Temple and Schur bounds for Fe₄ as a butterfly

All 4 sites are Fe³⁺ (s = 5/2). H = Σ J Sᵢ·Sⱼ over 5 bonds (model values, cm⁻¹):
J = 80 on 1–3
J = 70 on 1–4
J = 60 on 2–3, 2–4
J = 20 on 1–2
Bound E(S), the lowest energy of total spin S, and find the ground state's spin.

Bounds are rounded outwards (lower ones down, upper ones up), and the squared elements w and the terms of Schur's sum are rounded up. Errors and differences come from the printed numbers.

With S(…) summing spins, H is H₀ = 20 S₁·S₂ + 60 S(1,2)·S(3,4) plus V = 20 S₁·S₃ + 10 S₁·S₄. If S(1,2) and S(3,4) have spins a and b, H₀ has Kambe's levels ε = −20 a(a+1) − 30 b(b+1) + 30 S(S+1) − 175. Piece by piece,
  10 S₁·S(3,4) ≥ −10×(5/2)×(5 + 1) = −150
  10 S₁·S₃ ≥ −10×(5/2)×(5/2 + 1) = −87.5
Pairs in several pieces get their full J: 2×10 = 20 on 1–3. So V ≥ −150 − 87.5 = −237.5.

By Weyl, a sector's nth level is at least its nth ε − 237.5; ρ is this bound for n = 2. Its first Kambe state has ⟨H⟩ = η ≥ E, where each bond of V adds J × projection factors × the dot product of the groups it joins. V's squared elements w to other states follow from 6j symbols, and only nonzero ones are listed. Temple gives E ≥ η − Σw/(ρ − η) if η < ρ. The Schur complement gives E ≥ L if L < ρ and Σ w/(ε − 237.5 − L) ≤ η − L.

S = 0, 6 multiplets: (a, b) = (5, 5) at ε = −1675, (4, 4) at −1175, (3, 3) at −775, (2, 2) at −475, …
  η = −1675 + 20×(1/2)×(1/2)×(−30) + 10×(1/2)×(1/2)×(−30) = −1900, and ρ = −1412.5.
  To (4, 4) at −1175: w = (20 − 10)²×275/144 < 191
  Temple: E ≥ −1900 − 191/487.5 ≥ −1900.392.
  Schur: L = −1900.392 works, as 191/487.892 ≤ 0.3915 ≤ 0.392.

S = 1, 15 multiplets: (a, b) = (5, 5) at ε = −1615, (4, 5) at −1415, (5, 4) at −1315, (4, 4) at −1115, …
  η = −1615 + 20×(1/2)×(1/2)×(−29) + 10×(1/2)×(1/2)×(−29) = −1832.5, and ρ = −1652.5.
  To (4, 5) at −1415: w = (20 + 10)²×3/8 = 337.5
  To (5, 4) at −1315: w = (20 − 10)²×3/8 = 37.5
  To (4, 4) at −1115: w = (20 − 10)²×11/6 < 183.4
  Temple: E ≥ −1832.5 − 558.4/180 ≥ −1835.603.
  Schur: L = −1834.864 works, as 337.5/182.364 + 37.5/282.364 + 183.4/482.364 ≤ 1.8507 + 0.1329 + 0.3803 = 2.3639 ≤ 2.364.

Diagonalization certifies −1900.33229 ≤ E(0) ≤ −1900.33228. Errors from that upper end, relative to η − E ≈ −1900 + 1900.33228 = 0.33228, with Schur and Ritz keeping the lowest Kambe states exactly:
  Weyl: ≥ −1912.5 (3662%)
  Temple: ≥ −1900.392 (18%)
  1 state: ≥ −1900.392 (18%), ≤ −1900 (100%)
  2 states: ≥ −1900.33235 (0.021%), ≤ −1900.33193 (0.11%)
Second-order perturbation theory, −1900 − 191/500 ≈ −1900.382, is too low by 15% of η − E.

For other spins Weyl gives E(2) ≥ −1732.5 from (5, 5), E(3) ≥ −1552.5 from (5, 5), E(4) ≥ −1312.5 from (5, 5), and no less for the rest. So S = 0 is lowest, by between −1834.864 + 1900.33228 = 65.46828 and −1832.5 + 1900.33229 = 67.83229 cm⁻¹.